Carrying a lower bound's operators from one molecule to another: 8 electrons in 7 orbitals of 2-azabutadiene with its C1–H6 bond stretched to 1.80 Å

2-azabutadiene (C₃H₅N, SMILES C=CN=C, with its heavy atoms numbered from the left), with its C1–H6 bond stretched from 1.08 to 1.80 Å. Bond lengths in Å: C1–C2 1.33; C1–H5 1.08. We keep 8 electrons in 7 atom-centred combinations of RHF/cc-pVDZ orbitals, and freeze the other 22. They are 1 = sp(C1→H5), 2 = s(H5), 3 = sp(N), 4 = p(C1), 5 = p(C2), 6 = sp(C1→H6), 7 = s(H6).

Let a_p and b_p remove an up and a down electron from orbital p, and E_pq = a_p†a_q + b_p†b_q. Then H = Σ h_pq E_pq + ½ Σ (pq|rs) (E_pq E_rs − δ_qr E_ps) is defined by these rounded integrals, with h_pq = h_qp and (pq|rs) = (qp|rs) = (rs|pq). Any others are set to zero. That can drop small repulsion integrals, apart from their mean field, which we add to h. With that and the rounding, this H is only a model of the active space. Energies are in millihartree.
h11 = −3079, h22 = −2319, h33 = −2419, h44 = −2811, h55 = −2333, h66 = −2927, h77 = −2061, h12 = −412, h13 = −17, h14 = 2, h15 = 6, h16 = −61, h17 = −21, h23 = 8, h24 = 6, h25 = −4, h26 = −9, h27 = −17, h34 = 11, h35 = 70, h36 = 11, h37 = −4, h45 = −102, h46 = 3, h47 = 1, h56 = −1, h57 = −2, h67 = −93
(11|11) = 833, (11|22) = 511, (11|33) = 183, (11|44) = 605, (11|55) = 313, (11|66) = 597, (11|77) = 271, (22|22) = 805, (22|33) = 145, (22|44) = 375, (22|55) = 231, (22|66) = 357, (22|77) = 204, (33|33) = 751, (33|44) = 203, (33|55) = 310, (33|66) = 197, (33|77) = 160, (44|44) = 591, (44|55) = 336, (44|66) = 549, (44|77) = 271, (55|55) = 616, (55|66) = 312, (55|77) = 191, (66|66) = 683, (66|77) = 349, (77|77) = 663
(12|12) = 15, (14|14) = 72, (15|15) = 2, (16|16) = 57, (17|17) = 2, (24|24) = 5, (26|26) = 9, (35|35) = 2, (45|45) = 7, (46|46) = 45, (47|47) = 2, (56|56) = 2, (67|67) = 10
(11|12) = 5, (11|17) = 7, (11|27) = −4, (11|34) = −7, (11|35) = 5, (11|36) = −3, (11|45) = −19, (11|46) = −2, (11|67) = −28, (22|12) = 22, (22|14) = −2, (22|16) = −6, (22|17) = 7, (22|24) = −3, (22|26) = −37, (22|27) = −8, (22|34) = −2, (22|35) = 3, (22|36) = −2, (22|45) = −6, (22|46) = −2, (22|67) = −10, (33|12) = −3, (33|14) = −2, (33|16) = −11, (33|26) = 7, (33|34) = −6, (33|35) = 3, (33|36) = 2, (33|37) = 3, (33|45) = −9, (44|12) = −9, (44|17) = 5, (44|26) = 12, (44|27) = −2, (44|34) = −6, (44|35) = 5, (44|45) = −10, (44|67) = −18, (55|12) = −4, (55|13) = 3, (55|16) = −27, (55|17) = 4, (55|26) = 8, (55|27) = −2, (55|34) = −2, (55|35) = 4, (55|45) = −13, (55|67) = −7, (66|12) = −16, (66|16) = 24, (66|26) = 25, (66|34) = −6, (66|35) = 4, (66|37) = −2, (66|45) = −15, (66|67) = −14, (77|12) = −3, (77|16) = 20, (77|17) = −7, (77|26) = 13, (77|34) = −2, (77|37) = −4, (77|45) = −3, (77|47) = −2, (77|67) = −6
(12|26) = −5, (14|15) = −8, (14|24) = 3, (14|46) = 22, (14|56) = −5, (15|46) = −5, (16|17) = −7, (16|45) = −5, (16|67) = 3, (24|46) = 3, (46|56) = −4

E₀ is the lowest energy of this finite-basis H for 8 electrons with total spin 0. ⟨H⟩ is linear in the moments γ_pq = ⟨E_pq⟩ and Γ(pq|rs) = ⟨E_pq E_rs⟩ − δ_qr γ_ps, the spin-free one- and two-electron reduced density matrices (RDMs). As H is real, we can take the state to be real, with γ_pq = γ_qp and Γ(pq|rs) = Γ(rs|pq) = Γ(qp|sr). Minimizing ⟨H⟩ over all values of the moments that meet a chosen set of necessary conditions is a semidefinite program, and gives a lower bound (the variational 2-RDM method, or bootstrap).

Our operators are the excitations E_pq, the triplet excitations M_pq = √6 b_p†a_q, the singlet pairs S_pq = b_q a_p + b_p a_q, the triplet pairs T_pq = √6 a_q a_p, the hole pairs S† and T†, and c_p = √2 a_p and c†. The square roots only clear fractions. Averaging a state over all directions of its spin leaves γ and Γ unchanged, so we always do so, for trial states too. Then γ and Γ determine the averages of our operators' products. Normal ordering gives
⟨E_pq†E_rs⟩ = δ_pr γ_qs + Γ(qp|rs)
⟨M_pq†M_rs⟩ = 3δ_pr γ_qs − Γ(qp|rs) − 2Γ(qs|rp)
⟨S_pq†S_rs⟩ = Γ(pr|qs) + Γ(ps|qr)

The N-representability conditions that we impose are:
- Sum rules, two for the number of electrons and one for the total spin: Σ γ_pp = 8, Σ_r Γ(pq|rr) = 7γ_pq and Σ_r Γ(pr|rq) = −2γ_pq.
- Box bounds: 0 ≤ γ_pp ≤ 2, 0 ≤ Γ(pp|qq) ≤ 4, and any other γ is within ±1 and Γ within ±2.
- ⟨A†A⟩ ≥ 0 for each single operator A above.
- The square O†O has ⟨O†O⟩ ≥ 0 for every real combination O of the operators in a chosen basis, so that their moment matrix ⟨A†B⟩ is positive semidefinite. It has a block for each type of operator, and the constant 1 counts as type E. Complete blocks give the P (S, T), Q (S†, T†) and G (E, M) conditions.

This H is small enough to diagonalize, so we do that first. To make a trial state, we take the main kets of the exact lowest state, and optimize and round their amplitudes. This trial state, which we don't normalize, gives an upper bound. In its kets, pq creates the singlet pair a_p†b_q† + a_q†b_p†, and pp creates a_p†b_p†.
ψ = 50|12 33 45 67⟩ + 48|11 33 45 67⟩ + 35|12 33 44 67⟩ + 35|22 33 45 67⟩ + 32|11 33 44 67⟩ + 32|11 33 45 77⟩ + 31|11 33 55 67⟩ + 30|12 33 45 77⟩ + 29|12 33 45 66⟩ + 29|12 33 55 67⟩ + 27|22 33 44 67⟩ + 26|11 33 44 77⟩ + 26|11 33 45 66⟩ + 25|12 33 44 77⟩ + 23|22 33 45 66⟩ + 21|11 33 55 66⟩ + 21|12 33 55 66⟩ + 20|12 33 44 66⟩ + 19|22 33 55 67⟩ + 18|11 33 55 77⟩ + 18|22 33 45 77⟩ + 17|11 33 44 66⟩ + 17|22 33 44 77⟩ + 16|22 33 44 66⟩ + 15|12 33 55 77⟩ + 15|22 33 55 66⟩ + 9|11 34 55 67⟩ + 9|12 34 55 67⟩ + 9|22 33 55 77⟩ − 8|12 35 44 67⟩ + 7|11 34 55 77⟩ − 7|11 35 44 67⟩ + 7|22 34 55 67⟩ − 6|11 27 33 45⟩ − 6|11 35 44 77⟩ + 6|12 34 55 77⟩ − 6|12 35 44 77⟩ − 6|22 35 44 67⟩ − 5|11 27 33 55⟩ + 5|11 34 55 66⟩ + 5|12 34 55 66⟩ − 4|11 27 33 44⟩ + 4|11 33 46 57⟩ − 4|11 35 44 66⟩ + 4|12 33 46 57⟩ − 4|12 35 44 66⟩ + 4|17 22 33 45⟩ + 4|22 34 55 66⟩ + 4|22 34 55 77⟩ − 4|22 35 44 66⟩ − 4|22 35 44 77⟩ − 3|11 26 33 45⟩ + 3|14 25 33 67⟩ + 3|22 33 46 57⟩ − 2|11 26 33 55⟩ + 2|14 25 33 77⟩ + 2|17 22 33 44⟩ + 2|17 22 33 55⟩ − 2|27 33 45 66⟩ + |16 22 33 45⟩
Its energy is U ≈ −13030.633, and its correlation energy, counted from the determinant of its most occupied natural orbitals, is 81. The orbitals hold 1.14, 0.87, 1.96, 1.07, 0.97, 0.99 and 1.01 electrons, each rounded separately. By the gap we mean U minus the lower bound, and by a gain or loss a rise or fall of the lower bound. We also solve with complete blocks beforehand, and use that bound and E₀ to judge our progress and decide when to stop.

We start from 99 operators, and add 10 by a quick search that, after each solve, takes the candidate with the highest estimated gain per operator. That gives this basis:
Complete blocks: c, c†
Block E: all but E13, E17, E23, E26, E27, E31, E32, E35, E37, E43, E46, E47, E53, E56, E57, E61, E63, E65, E71, E73, E74 and E75
Block M: M11, M12, M14, M15, M16, M21, M22, M24, M25, M33, M41, M42, M44, M45, M51, M52, M54, M55, M66, M67, M76, M77
Block S: all but S13, S17, S23, S26, S27, S34, S35, S36, S37, S46, S47, S56 and S57
Block S†: all but S13†, S16†, S23†, S26†, S27†, S34†, S35†, S36†, S46†, S47†, S56† and S57†
Block T: T12, T14, T15, T24, T25, T45, T67
Block T†: T12†, T14†, T15†, T24†, T25†, T45†, T67†
The bound is then −13203.1.

At each step we look for single operators or small groups that would rule out the current minimizer, and shortlist them, mainly by cheap estimates that use ψ. We try each candidate by solving again, and keep the one that raises the bound most per operator. Those that we show or work through are picked afterwards: the winner, and a sample that favours large gains and violations. Choices are made before rounding, and ties or very near ties are broken arbitrarily. Gains, losses and computed bounds follow from the rounded gaps, so a very small gain or loss shows as zero. Moments, matrix entries, weights and other diagnostics are each rounded from unrounded values, so they can disagree in the last digits, or show as zero when small. Numbers are computed in floating point unless they are called proved. Proved bounds are rounded outwards, and the windows between them come from the printed numbers, as do percentages. By the minimizer we mean the optimal moments, taken near their analytic centre if they aren't unique.

In tables, O combines the new operators, and perhaps some already in the basis, so that its square has a negative average at the minimizer.

Steps 1 to 12, showing only what we keep:
step | gap | add | O | ⟨O†O⟩ | in ψ | gain
1 | 172.5 | E35 | E35 + 0.7 E44 − 0.7 E77 | −5.3 | 0.24 | 36.0
2 | 136.5 | E71 | E71 + 0.8 E44 − 0.6 E33 | −4.7 | 0.87 | 35.3
3 | 101.2 | E61 | E61 − 0.8 E45 + 0.7 E44 + 0.6 E72 | −0.93 | 0.34 | 22.0
4 | 79.2 | M35 | M35 − 0.9 M15 | −6.1 | 1.0 | 14.6
5 | 64.6 | E37 | E37 − 0.7 E66 | −2.1 | 0.64 | 8.3
6 | 56.3 | E26 | E16 + 0.9 E26 + 0.5 E66 − 0.4 E45 − 0.4 E54 | −0.46 | 0.22 | 9.1
7 | 47.2 | E74 | E74 − 0.9 E77 + 0.6 E44 | −3.8 | 1.0 | 8.3
8 | 38.9 | E46 | E14 + 0.9 E46 + 0.6 E24 − 0.4 E15 | −0.58 | 0.35 | 4.4
9 | 34.5 | E65 | E41 + 0.9 E64 − 0.9 E65 + 0.8 E51 | −0.55 | 0.17 | 2.5
10 | 32.0 | M17 | M45 − 0.8 M17 + 0.8 M55 + 0.7 M16 | −0.66 | 0.25 | 2.4
11 | 29.57 | M53 | M52 − 0.9 M33 − 0.9 M51 + 0.4 M53 | −0.32 | 0.20 | 1.97
12 | 27.60 | M26 | M33 − 0.7 M16 − 0.7 M26 − 0.2 M53 | −0.45 | 0.035 | 1.22

With 12 operators added, the gap is 26.38. We stop here, and accept this gap against the 10.58 that complete blocks would leave. We try removing each operator in turn, and drop 30 that add little. We keep these, with a gap of 28.41:
Complete blocks: c
Block E: all but E13, E17, E23, E27, E31, E32, E33, E43, E47, E53, E56, E57, E63, E73 and E75
Block M: M11, M12, M16, M17, M21, M22, M25, M26, M35, M41, M42, M44, M45, M51, M52, M53, M54, M55, M66, M67, M76, M77
Block S: S11, S12, S16, S22, S44, S45, S55, S66, S67, S77
Block S†: S11†, S12†, S17†, S22†, S33†, S37†, S44†, S45†, S55†, S66†, S67†, S77†
Block c†: all but c2† and c4†

The dual solution is a certificate: it writes ⟨H⟩ as the bound plus nonnegative terms, such as weighted squares. A term's slack is its value in ψ, so the slacks add up to the gap and show where the bound, or ψ, falls short. In a tight certificate, an operator's square can therefore have a large weight only if the operator nearly annihilates ψ. A certificate's split into squares isn't unique, so squares that we quote in different places can come from different splits.

The sum-of-squares certificate for the conditions that we chose, rounded to rational numbers and verified in exact arithmetic, proves E₀ ≥ −13059.05. These are some of its main squares:
weight | operator | slack
421 | E11 + 0.49 E22 + 0.46 E66 − 2.44 + … | 1.7
276 | E22 + 0.44 E12 − 0.37 E21 − 0.91 + … | 0.7
237 | E77 − 0.39 E55 + 0.37 E66 − 1.07 + … | 1.4
88 | M11 + 0.8 M22 + 0.29 M66 + 0.28 M77 + … | 0.6
The sum E11 + E22 counts the electrons in sp(C1→H5) and s(H5) together, and that number fluctuates much less than its parts: its variance is 0.0056 in ψ, against 0.41 for E11 alone.
The operator E22 − 0.9 E21 takes an electron from the antibonding combination of s(H5) and sp(C1→H5), φ2 − 0.9φ1 (where φ_p is orbital p), which holds only 0.02 electrons. So its square averages to only 0.055 in ψ, against 1.2 for E22 alone.
The sum M11 + M22 is √6 times the spin-lowering operator of sp(C1→H5) and s(H5) together, whose spins largely cancel: its square averages to 0.025 in ψ, against 1.7 for M11 alone.

With the trial state, we have proved −13059.05 ≤ E₀ ≤ −13030.63, a window of 28.42, or 35% of ψ's correlation energy. Our earlier diagonalization gave E₀ ≈ −13035.06, so the lower bound is off by 23.99 and the upper by 4.43.

The next molecule: Acetyl fluoride (C₂H₃FO, SMILES CC(=O)F, with its heavy atoms numbered from the left), with its C1–C2 bond stretched from 1.48 to 3.10 Å. Bond lengths in Å: C2–O 1.18; C2–F 1.37. We keep 8 electrons in 7 atom-centred combinations of RHF/6-31G orbitals, and freeze the other 24. They are 1 = sp(C2→F), 2 = sp(F→C2), 3 = sp(O), 4 = pz(C2), 5 = pz(O), 6 = sp(C2→C1), 7 = p(C1→C2). We choose molecules whose active orbitals, when localized, have the same pattern of σ and π bonds, if any. We number each one's orbitals to match the last as well as we can, by their integrals and mean-field density, and carry each operator over by those numbers. H now has these integrals:
h11 = −3331, h22 = −3422, h33 = −3854, h44 = −3148, h55 = −3601, h66 = −3108, h77 = −1665, h12 = −503, h13 = 26, h16 = −122, h17 = −57, h23 = 1, h26 = −152, h27 = 70, h36 = 37, h37 = −22, h45 = −120, h67 = −8
(11|11) = 724, (11|22) = 524, (11|33) = 356, (11|44) = 597, (11|55) = 389, (11|66) = 542, (11|77) = 195, (22|22) = 1137, (22|33) = 237, (22|44) = 414, (22|55) = 262, (22|66) = 359, (22|77) = 169, (33|33) = 888, (33|44) = 325, (33|55) = 753, (33|66) = 285, (33|77) = 168, (44|44) = 639, (44|55) = 372, (44|66) = 561, (44|77) = 200, (55|55) = 821, (55|66) = 318, (55|77) = 175, (66|66) = 672, (66|77) = 242, (77|77) = 547
(12|12) = 17, (13|13) = 14, (14|14) = 49, (15|15) = 4, (16|16) = 51, (17|17) = 3, (24|24) = 3, (26|26) = 4, (34|34) = 3, (35|35) = 115, (36|36) = 3, (37|37) = 5, (45|45) = 5, (46|46) = 79, (57|57) = 3, (67|67) = 5
(11|12) = 36, (11|13) = −8, (11|16) = 41, (11|17) = 3, (11|23) = −3, (11|26) = 11, (11|27) = −6, (11|36) = −3, (11|45) = −8, (11|67) = −12, (22|12) = 14, (22|13) = −9, (22|16) = 60, (22|23) = −7, (22|26) = −33, (22|37) = −3, (22|45) = −15, (22|67) = −7, (33|12) = −15, (33|16) = −30, (33|17) = 33, (33|23) = 7, (33|26) = 12, (33|27) = −14, (33|36) = 6, (33|45) = −18, (33|67) = −15, (44|12) = 12, (44|16) = 17, (44|23) = −3, (44|26) = 11, (44|27) = −4, (44|36) = −9, (44|45) = −3, (44|67) = −9, (55|12) = −13, (55|16) = −29, (55|17) = 30, (55|23) = 4, (55|26) = 12, (55|27) = −14, (55|36) = −3, (55|45) = −11, (55|67) = −14, (66|12) = 7, (66|13) = 11, (66|17) = −3, (66|23) = −4, (66|26) = 17, (66|36) = −8, (66|45) = −8, (66|67) = −6, (77|13) = 3, (77|16) = −7, (77|17) = −9, (77|27) = 8, (77|67) = −10
(12|16) = 13, (13|16) = −4, (13|23) = −4, (13|36) = −5, (13|37) = 8, (14|34) = −5, (14|35) = 4, (14|46) = 29, (15|46) = −3, (16|17) = −3, (16|26) = −5, (16|36) = 6, (16|45) = −4, (23|37) = −3, (34|35) = −10, (34|46) = −8, (35|46) = 9, (35|56) = −4, (35|57) = 5, (36|37) = −3, (46|56) = −5

As before, we first diagonalize H, solve with complete blocks, and make a trial state:
ψ = 50|22 33 45 67⟩ + 45|22 33 55 67⟩ + 44|22 33 55 66⟩ + 37|12 33 45 67⟩ + 36|22 33 45 66⟩ + 34|12 33 55 67⟩ + 31|12 33 55 66⟩ + 24|12 33 45 66⟩ + 20|22 33 44 67⟩ + 18|11 33 45 67⟩ + 18|11 33 55 67⟩ − 16|27 33 55 66⟩ + 15|11 33 55 66⟩ − 15|27 33 45 66⟩ + 14|12 33 44 67⟩ + 13|22 33 44 66⟩ + 12|22 33 45 77⟩ + 11|11 33 45 66⟩ + 10|12 33 45 77⟩ + 10|22 33 55 77⟩ + 9|12 33 55 77⟩ + 8|12 33 44 66⟩ − 8|17 33 55 66⟩ + 8|22 33 46 57⟩ + 7|11 33 44 67⟩ − 7|17 33 45 66⟩ + 6|12 33 46 57⟩ + 6|22 33 44 77⟩ − 6|27 33 44 66⟩ + 5|11 33 45 77⟩ + 5|11 33 55 77⟩ + 5|22 37 55 66⟩ + 5|26 33 45 77⟩ + 5|26 33 55 77⟩ + 4|11 33 44 66⟩ + 4|12 33 44 77⟩ − 4|22 33 44 55⟩ + 3|11 33 46 57⟩ + 3|12 37 55 66⟩ + 3|16 33 45 77⟩ + 3|16 33 55 77⟩ − 3|17 33 44 66⟩ + 3|22 37 45 66⟩ + 2|11 33 44 77⟩ − 2|12 33 44 55⟩ + 2|12 37 45 66⟩ − 2|22 36 45 77⟩ − 2|22 36 55 77⟩ − 2|22 44 55 67⟩ + 2|26 33 44 77⟩ + 2|27 33 44 55⟩ + |11 37 55 66⟩ − |12 36 45 77⟩ − |12 36 55 77⟩ − |12 44 55 67⟩ − |13 22 45 67⟩ + |14 25 33 67⟩
Its energy is U ≈ −17069.175, and its correlation energy, counted from the determinant of its most occupied natural orbitals, is 105. The orbitals hold 0.58, 1.37, 1.99, 0.71, 1.29, 1.24 and 0.81 electrons, each rounded separately.

With the same 91 operators, the bound is −17462 and the gap is 393. This is what removing some of them would lose, for the last H and for this one:
operator | loss before | loss now
E25 | 1.11 | 15
E42 | 1.7 | 3
S44 | 2.8 | 2
c2 | 2.0 | 2
c5 | 2.6 | 0
c6† | 0.73 | 1

Steps 1 to 5, showing only what we keep:
step | gap | add | O | ⟨O†O⟩ | in ψ | gain
1 | 393 | E31 | E31 − 0.7 E11 + 0.7 E77 | −5.3 | 0.30 | 171
2 | 222.3 | E32 | E32 + 0.7 E77 − 0.6 E22 | −4.9 | 0.33 | 107.9
3 | 114.4 | S16† | S33† − 0.9 S16† | −6.8 | 0.43 | 25.6
4 | 88.8 | S27† | S27† − S33† | −7.6 | 0.42 | 18.7
5 | 70.1 | S36† | S36† − S55† | −7.8 | 0.20 | 17.1

If a square averages to −v at the minimizer, forcing it up to zero should raise the bound by about kv²/2, where k is its stiffness. A new operator often gains more than that, since it allows other squares too. One extra solve gives the stiffness of every square: 1/k = gᵀ(∇²Φ)⁻¹g, where g is the gradient of that average with respect to the independent moments, and Φ = −μ Σ log det is the interior-point solver's barrier, summed over the blocks and scalar inequalities, at the central path's point with μ = gap/200.

Step 6. The gap is 53.0. We try 31 candidates, and show 7.
Slack in each block or other part of the certificate, leaving out any that rounds to zero: single operators 1, E 32, M 6, S 2, S† 8, c† 4.
Terms with most slack, taking at most one from each block: the square of E66 + 0.97 E44 + 0.93 E22 − 4.06 + … with weight 123 has 8; the square of c3† + 0.22 c7† − 0.06 c1† + 0.06 c6† with weight 162 has 4.4.
(a) The minimizer has Γ(27|77) = −0.129 (−0.05 in ψ; coefficient 16 in ⟨H⟩, counting every term with this moment), Γ(77|77) = 0.035 (0.063 in ψ), Γ(22|77) = 1.08, Γ(26|76) = 0.01, Γ(27|72) = −0.49, Γ(66|66) = 0.54 and Γ(67|67) = 0.12. For O = S77 + 0.4 S27 − 0.2 S66,
⟨O†O⟩ = 2Γ(77|77) + 0.16[Γ(22|77) + Γ(27|72)] + 0.08Γ(66|66) + 1.6Γ(27|77) − 0.8Γ(67|67) − 0.32Γ(26|76) = 0.070 + 0.094 + 0.043 − 0.206 − 0.096 − 0.003 = −0.098, against 0.058 in ψ.
Adding S27 would give the enlarged matrix the lowest eigenvalue −0.11, whose eigenvector's square has stiffness 320, which suggests a gain of 1.9. It gains 3.6.
(b) The minimizer has Γ(35|57) = −0.71 (−0.04 in ψ; coefficient 10 in ⟨H⟩), γ55 = 1.30, Γ(35|53) = −1.26 and Γ(57|75) = −0.74. For O = E35 + 0.7 E75,
⟨O†O⟩ = [γ55 + Γ(35|53)] + 0.49[γ55 + Γ(57|75)] + 1.4Γ(35|57) = 0.04 + 0.27 − 0.99 = −0.68, against 0.28 in ψ.
Adding E75 would give eigenvalue −0.63 and stiffness 17, so we expect 3.4. It gains 10.2.
Gains from other candidates: E17 → 5.7; M27 → 5.0; M37 → 7.2; S37 → 2.7; S24†, S35† and S57† → 6.7.
We keep E75, which moves an electron from pz(O) to p(C1→C2). The operator E75 − 1.4 E74 takes an electron from the antibonding combination of pz(O) and pz(C2), φ5 − 1.4φ4, which holds only 0.08 electrons. So its square averages to only 0.18 in ψ, against 0.68 for E75 alone. The new certificate has E75 in the square of E75 − 0.6 E74 + 0.54 E64 + 0.42 E35 + …, with weight 25.

Step 7. The gap is 42.8. We try 29 candidates, and show 12.
(a) The minimizer has Γ(17|45) = 0.21 (−0.09 in ψ; coefficient 0 in ⟨H⟩) and Γ(17|55) = −0.36 (−0.14 in ψ; coefficient 60 in ⟨H⟩). For A = E17, B = E54, C = E55 and D = E16,
⟨A†A⟩ = γ77 + Γ(17|71) = 0.59
⟨A†B⟩ = Γ(17|45) = 0.21, ⟨B†B⟩ = γ44 + Γ(45|54) = 1.30
⟨A†C⟩ = Γ(17|55) = −0.36, ⟨B†C⟩ = γ45 + Γ(45|55) = 1.48, ⟨C†C⟩ = γ55 + Γ(55|55) = 1.99
⟨A†D⟩ = γ67 + Γ(16|71) = 0.50, ⟨B†D⟩ = Γ(16|45) = 0.08, ⟨C†D⟩ = Γ(16|55) = 0.18, ⟨D†D⟩ = γ66 + Γ(16|61) = 0.88
So O = A − B + 0.9C − 0.5D has ⟨O†O⟩ = −0.59, against 0.35 in ψ.
Adding E17 would give eigenvalue −0.34 and stiffness 50, so we expect 2.9. It gains 4.7.
(b) The minimizer has Γ(35|56) = 0.12 (0.04 in ψ; coefficient −8 in ⟨H⟩) and Γ(34|56) = 0.09 (0.01 in ψ; coefficient 0 in ⟨H⟩). For A = M36, B = M45 and C = M55,
⟨A†A⟩ = 3γ66 − 2Γ(33|66) − Γ(36|63) = 0.03
⟨A†B⟩ = −2Γ(34|56) − Γ(36|54) = −0.15, ⟨B†B⟩ = 3γ55 − 2Γ(44|55) − Γ(45|54) = 2.02
⟨A†C⟩ = −2Γ(35|56) − Γ(36|55) = −0.09, ⟨B†C⟩ = −3Γ(45|55) = −1.89, ⟨C†C⟩ = 3γ55 − 3Γ(55|55) = 1.83
So O = A + 0.7B + 0.7C has ⟨O†O⟩ = −0.27, against 0.042 in ψ.
Adding M36 would give eigenvalue −0.18 and stiffness 67, so we expect 1.1. It gains 1.5.
Gains from other candidates: E17 and E27 → 8.9; E43 → 0.9; M27 → 4.0; M62 → 4.1; M72 → 3.9; S26 and S27 → 4.5; S27 → 3.8; S23† → 1.5; S26† → 3.7; T12† and T26† → 2.2.
We keep E17, which moves an electron from p(C1→C2) to sp(C2→F).

Step 8. The gap is 38.1. We try 29 candidates, and show 8.
Slack by part: single operators 1.1, E 25.2, M 3.7, S 1.9, S† 6.2.
Terms with most slack: the square of E64 − 0.78 E34 + 0.72 E14 + 0.46 E24 + … with weight 44 has 5; the square of S33† + 0.34 S12† + 0.3 S11† + 0.23 S66† + … with weight 102 has 2.9; the square of M21 + 0.87 M11 − 0.3 M12 + 0.27 M66 + … with weight 75 has 1.7.
(a) The minimizer has Γ(27|77) = −0.107 (−0.05 in ψ; coefficient 16 in ⟨H⟩), Γ(22|77) = 1.08, Γ(26|76) = 0.03, Γ(27|72) = −0.48, Γ(66|66) = 0.55, Γ(67|67) = 0.148 and Γ(77|77) = 0.054. For O = S77 + 0.4 S27 − 0.3 S66,
⟨O†O⟩ = 2Γ(77|77) + 0.16[Γ(22|77) + Γ(27|72)] + 0.18Γ(66|66) + 1.6Γ(27|77) − 1.2Γ(67|67) − 0.48Γ(26|76) = 0.108 + 0.096 + 0.099 − 0.171 − 0.178 − 0.014 = −0.060, against 0.047 in ψ.
Adding S27 would give eigenvalue −0.086 and stiffness 420, so we expect 1.6. It gains 3.1.
(b) The minimizer has Γ(27|67) = 0.12 (−0.04 in ψ; coefficient 0 in ⟨H⟩). For A = M27, B = M76, C = M66 and D = M17,
⟨A†A⟩ = 3γ77 − 2Γ(22|77) − Γ(27|72) = 0.74
⟨A†B⟩ = −3Γ(27|67) = −0.35, ⟨B†B⟩ = 3γ66 − 2Γ(66|77) − Γ(67|76) = 1.48
⟨A†C⟩ = −2Γ(26|67) − Γ(27|66) = −0.20, ⟨B†C⟩ = −3Γ(66|67) = −1.67, ⟨C†C⟩ = 3γ66 − 3Γ(66|66) = 2.09
⟨A†D⟩ = −2Γ(12|77) − Γ(17|72) = −1.05, ⟨B†D⟩ = −3Γ(17|67) = 0.03, ⟨C†D⟩ = −2Γ(16|67) − Γ(17|66) = −0.15, ⟨D†D⟩ = 3γ77 − 2Γ(11|77) − Γ(17|71) = 1.68
So O = A + 0.9B + 0.7C + 0.6D has ⟨O†O⟩ = −0.80, against 0.17 in ψ.
Adding M27 would give eigenvalue −0.51 and stiffness 27, so we expect 3.5. It gains 4.5.
Gains from other candidates: E27 → 4.2; M71 → 2.5; M72 → 2.4; S26 and S27 → 3.9; S13† → 1.4; S26† → 3.2.
We keep M27, which moves an electron from p(C1→C2) to sp(F→C2) and flips its spin. The operator M27 + 0.6 M17 puts an electron into the bonding combination of sp(F→C2) and sp(C2→F), φ2 + 0.6φ1, which already holds 1.94 electrons. So its square averages to only 0.050 in ψ, against 0.74 for M27 alone. The new certificate has M27 in the square of M11 − 0.73 M27 + 0.64 M21 − 0.44 M17 + …, with weight 21, and its cross terms with M27 supply −57 of the coefficient −114 of γ17 in ⟨H⟩.

With 8 operators added, the gap is 33.6. We stop here, and accept this gap against the 14.38 that complete blocks would leave. We try removing each operator in turn, and drop 24 that add little. We keep these, with a gap of 35.2:
Block E: all but E13, E23, E27, E33, E43, E47, E52, E53, E56, E57, E63 and E73
Block M: M11, M12, M16, M17, M21, M22, M26, M27, M44, M45, M54, M55, M66, M67, M76, M77
Block S: S12, S22, S44, S45, S66, S67, S77
Block S†: S11†, S12†, S16†, S17†, S27†, S33†, S36†, S37†, S44†, S45†, S55†, S66†, S67†, S77†

The sum-of-squares certificate for the conditions that we chose, rounded to rational numbers and verified in exact arithmetic, proves E₀ ≥ −17104.4. These are some of its main squares:
weight | operator | slack
610 | E22 + 0.44 E11 − 0.25 E21 − 1.95 + … | 2.5
160 | E66 + 0.8 E44 + 0.61 E11 − 2.23 + … | 2.4
151 | M21 + 0.43 M11 − 0.19 M22 − 0.12 M12 + … | 1.4
94 | S12† + 0.76 S11† + 0.38 S16† + 0.2 S66† + … | 1.2
The sum E11 + E22 counts the electrons in sp(C2→F) and sp(F→C2) together, and that number fluctuates much less than its parts: its variance is 0.046 in ψ, against 0.37 for E22 alone.

With the trial state, we have proved −17104.4 ≤ E₀ ≤ −17069.1, a window of 35.3, or 34% of ψ's correlation energy. Our earlier diagonalization gave E₀ ≈ −17073.6, so the lower bound is off by 30.8 and the upper by 4.5.

Here is a summary, with the gap that each H has if we give it the final basis, or complete blocks:
molecule | gap at first | added | dropped | kept | gap then | with the final basis | with complete blocks
1 | 172.5 | 12 | 30 | 91 | 28.41 | 46.6 | 10.58
2 | 393 | 8 | 24 | 75 | 35.2 | 35.2 | 14.38